Barta bounds for the 2pπ level of ClC²²⁺ at R = 0.25

An electron in ℝ³ has H = −½Δ − 17/r_A − 6/r_B in atomic units, with A and B fixed 0.25 apart. With ξ = (r_A+r_B)/0.25 and η = (r_B−r_A)/0.25, 2pπ is ρe^(iφ)f(ξ)g(η), in cylindrical ρ and φ, where f has no node and g has no node. We enclose its energy E without any integral.

Bounds are rounded outwards (lower ones down, upper ones up). Gaps come from the printed bounds.

The atomic ψ = ρe^(iφ)exp(−(17/2)r_A) has Hψ/ψ = −289/8 − 6/r_B, which has no floor. With both cusps, ρe^(iφ)exp(−(17/2)r_A − 3r_B) has Hψ/ψ = −325/8 − (51/2)cos θ, where AB subtends θ at the electron, so −529/8 ≤ E ≤ −121/8.

For E = −32p², 2r_Ar_B(H−E) acts on fg as the sum of
X = −(ξ²−1)∂² − 4ξ∂ + p²(ξ²−1) − 5.75ξ and Y = −(1−η²)∂² + 4η∂ + p²(1−η²) − 2.75η.
X's lowest eigenvalue α and Y's lowest β grow with p and cancel at 2pπ, so α + β ≥ 0 at some p proves E ≥ −32p². By Barta's inequality they lie within the ranges of Xf/f and Yg/g for positive trial functions.

From below, take p = 1.322, t = (ξ−1)/(ξ+1) in [0,1), and f = (ξ+1)^(0.18) e^(−1.322ξ)h(t). Then Xf/f has the term (2.644×2.18 − 5.75)ξ ≥ 0.01392, and the rest is −0.8359 − 0.2124t − [t(1−t)²h″ + (2 − 6.928t − 0.36t²)h′]/h. Put h = exp(∫v dt) with v = 0.03. That makes the rest
−0.8959 − 0.0055t + 0.0126t² − 0.0009t³,
whose turning and end values are −0.8959 at t = 0, −0.8965 at 0.22 and −0.8897 at 1. Adding the ξ term's 0.01392, α ≥ −0.883.
Put g = exp(∫v dη) with v = 0.72 + 0.26η. Then Yg/g = 1.7477 − 2.75η − 1.7477η² − (1−η²)(0.7784 + 0.3744η + 0.0676η²) + 4η(0.72 + 0.26η)
= 0.9693 − 0.2444η + 0.0031η² + 0.3744η³ + 0.0676η⁴,
whose turning and end values are 0.9100 at η = −1, 1.0497 at −0.50, 0.8968 at 0.44 and 1.1700 at 1. So β ≥ 0.896, α + β ≥ 0.013, and E ≥ −32(1.322)² ≥ −55.93. Here and below, coefficients are shown rounded, but each step and value uses the exact ones.

From above, take p = 1.305, and f = (ξ+1)^(0.2) e^(−1.305ξ)h(t). Then Xf/f has the term (2.61×2.2 − 5.75)ξ ≤ −0.008, and the rest is −0.922 − 0.24t − [t(1−t)²h″ + (2 − 6.82t − 0.4t²)h′]/h. Put h = exp(∫v dt) with v = 0.03. That makes the rest
−0.982 − 0.0363t + 0.0138t² − 0.0009t³,
which runs from −0.9820 at t = 0 to −1.0054 at 1. Adding the ξ term's −0.008, α ≤ −0.990.
Put g = exp(∫v dη) with v = 0.77 + 0.16η. Then Yg/g = 1.7030 − 2.75η − 1.7030η² − (1−η²)(0.7529 + 0.2464η + 0.0256η²) + 4η(0.77 + 0.16η)
= 0.9501 + 0.0836η − 0.3357η² + 0.2464η³ + 0.0256η⁴,
whose turning and end values are 0.3100 at η = −1, 0.9560 at 0.15, 0.9347 at 0.68 and 0.9700 at 1. So β ≤ 0.970, α + β ≤ −0.02, and E ≤ −32(1.305)² ≤ −54.49.

At p = 1.322, α's floor −0.883 becomes −1.04 without the coefficient 0.03. At p = 1.322, β's floor 0.896 becomes −1.71 without the coefficient 0.72 and −0.13 without the coefficient 0.26. Without (ξ+1)^(0.18), Xf/f would fall like −0.462ξ and give no bound.

Tuning p and the polynomials in the two exponents, of the listed degrees in t and η, gives these bounds on E. It starts from a fit to the finite-difference results below. The slack is how far the floors lie under α and β at the true p.
degrees | lower | upper | gap/(−E) | slack under α, β | time
0, 0 | −114 | −37 | 140% | 0.2, 4 | 2 ms
0, 1 | −66.2 | −53.1 | 24% | 0.2, 0.9 | 20 ms
1, 2 | −55.69 | −54.86 | 1.5% | 0.0002, 0.06 | 50 ms
1, 3 | −55.216 | −55.147 | 0.13% | 0.0002, 0.004 | 60 ms
2, 4 | −55.1841 | −55.1772 | 0.013% | <10⁻⁶, 0.0003 | 60 ms
3, 6 | −55.18176 | −55.18162 | 0.00025% | <10⁻⁶, 8×10⁻⁶ | 80 ms

Finite differences, uncertified, give E ≈ −55.1817 and α = −β ≈ −0.9404. At degree 2, the best Yg/g touches its floor at −1.00 (weight 0.12) and 0.46 (weight 0.88), the weights being the Lagrange multipliers of the search for the highest floor. As a distribution these have ⟨η⟩ = 0.28 and ⟨η²⟩ = 0.31, against the true 0.29 and 0.26.